Smearing bounds for a quantum plasma of three species

Point charges Z fill space on a rigid background of charge density −3/(4πr_s³), with Coulomb forces, in Hartree units. We bound the ground-state energy per particle, ε, at r_s = 0.03, 0.15, 2 and 8.

Species | Fixed share | Z | Mass | Statistics
A | 0.5 | 1 | 1 | Fermi, four flavours
B | 0.1 | 3 | 2 | Bose
C | 0.4 | 5 | 3 | Bose

Bounds are rounded outwards (lower ones down, upper ones up) unless marked ≈ or "about", and each species' trial energy is rounded up. Gaps come from the printed numbers.

Following Lieb and Narnhofer, smear each charge over a radius R, with a share Q(y) of it within yR. By Newton's theorem that lowers the repulsion, and with the self-energies Z²α/R added the electrostatic energy is positive. Here α = (1 + ∫₀¹Q²/y² dy)/2. The background costs ZβR²/(2r_s³) more, with β = ∫₀¹y² dQ. The best R = r_s∛(Zα/β) bounds the potential energy by −cZ^(5/3)/r_s, where c = (3/2)∛(α²β).

(a) The density ∝ (1 + 3y³)(1 − y³)/y has Q = (20/21)y² + (16/21)y⁵ − (5/7)y⁸, so Q²/y² = (400/441)y² + (640/441)y⁵ − (344/441)y⁸ − (160/147)y¹¹ + (25/49)y¹⁴. Then 2α = 1 + 400/1323 + 320/1323 − 344/3969 − 40/441 + 5/147 = 5560/3969, and β = 10/21 + 80/147 − 4/7 = 22/49. So ∛(α/β) = 1.160 and c ≤ 0.9059.

(b) The density ∝ y(1 + 5y²)(1 − y⁴) has Q = (6/11)y⁴ + (20/11)y⁶ − (3/11)y⁸ − (12/11)y¹⁰, so Q²/y² = (36/121)y⁶ + (240/121)y⁸ + (364/121)y¹⁰ − (24/11)y¹² − (471/121)y¹⁴ + (72/121)y¹⁶ + (144/121)y¹⁸. Then 2α = 1 + 36/847 + 80/363 + 364/1331 − 24/143 − 157/605 + 72/2057 + 144/2299 = 708111232/586831245, and β = 4/11 + 15/11 − 12/55 − 10/11 = 3/5. So ∛(α/β) = 1.002 and c ≤ 0.9034.

(c) The density ∝ y²(1 + 5y²)(1 − y⁵) has Q = (84/167)y⁵ + (300/167)y⁷ − (42/167)y¹⁰ − (175/167)y¹², so Q²/y² = (7056/27889)y⁸ + (50400/27889)y¹⁰ + (90000/27889)y¹² − (7056/27889)y¹³ − (54600/27889)y¹⁵ − (105000/27889)y¹⁷ + (1764/27889)y¹⁸ + (14700/27889)y²⁰ + (30625/27889)y²². Then 2α = 1 + 784/27889 + 50400/306779 + 90000/362557 − 504/27889 − 6825/55778 − 17500/83667 + 1764/529891 + 700/27889 + 30625/641447 = 12205401775/10456868994, and β = 60/167 + 700/501 − 35/167 − 150/167 = 325/501. So ∛(α/β) = 0.9654 and c ≤ 0.9069.

The uniform ball has α = β = 3/5 and c = 9/10, the best of these. Here ⟨Z^(5/3)⟩ = 0.5 + 0.1 × 6.24025 + 0.4 × 14.6201 = 6.97207, which one radius for all would raise to ∛(⟨Z²⟩²⟨Z⟩) = ∛(11.4² × 2.8) = 7.13930. Ideal Fermi seas bound the kinetic energy by (0.5 × 0.220731)/r_s² ≈ 0.110366/r_s². From above, fermions take the best of a Fermi sea, a polarized one and a polarized determinant of Gaussians on a bcc lattice while bosons take a Bogoliubov state or a bcc crystal of Gaussians. The species are either mixed but independent, or apart in neutral domains, and the table has each one's energy per particle.

r_s | 0.03 | 0.15 | 2 | 8
ε ≥, uniform balls of one radius | −91.6 | −37.94 | −3.186 | −0.8015
ε ≥, (a) | −88.0 | −37.21 | −3.131 | −0.7878
ε ≥, (b) | −87.4 | −37.09 | −3.122 | −0.7856
ε ≥, (c) | −88.2 | −37.25 | −3.134 | −0.7887
ε ≥, uniform balls with R ∝ ∛Z | −86.6 | −36.93 | −3.110 | −0.7827
A mixed | 238.5 (sea) | 8.45 (sea) | −0.047 (sea) | −0.0351 (crystal)
B mixed | −30.5 (Bogoliubov) | −7.54 (crystal) | −1.114 (crystal) | −0.3052 (crystal)
C mixed | −144.5 (Bogoliubov) | −49.91 (crystal) | −5.274 (crystal) | −1.3910 (crystal)
ε ≤, mixed | 58.4 | −16.49 | −2.244 | −0.6044
A apart | 761.3 (sea) | 28.52 (sea) | −0.007 (sea) | −0.0457 (crystal)
B apart | −59.3 (Bogoliubov) | −13.72 (Bogoliubov) | −2.143 (crystal) | −0.6175 (crystal)
C apart | −160.6 (Bogoliubov) | −53.93 (crystal) | −5.864 (crystal) | −1.5517 (crystal)
ε ≤, apart | 310.5 | −8.68 | −2.563 | −0.7052
best gap/(0.9⟨Z^(5/3)⟩/r_s) | 69% | 49% | 17% | 9.9%

With each species in its own neutral domain, the kinetic bound becomes about 0.348038/r_s², so ε ≥ 177.5 at r_s = 0.03. That exceeds the upper bound, so there they don't separate in that way.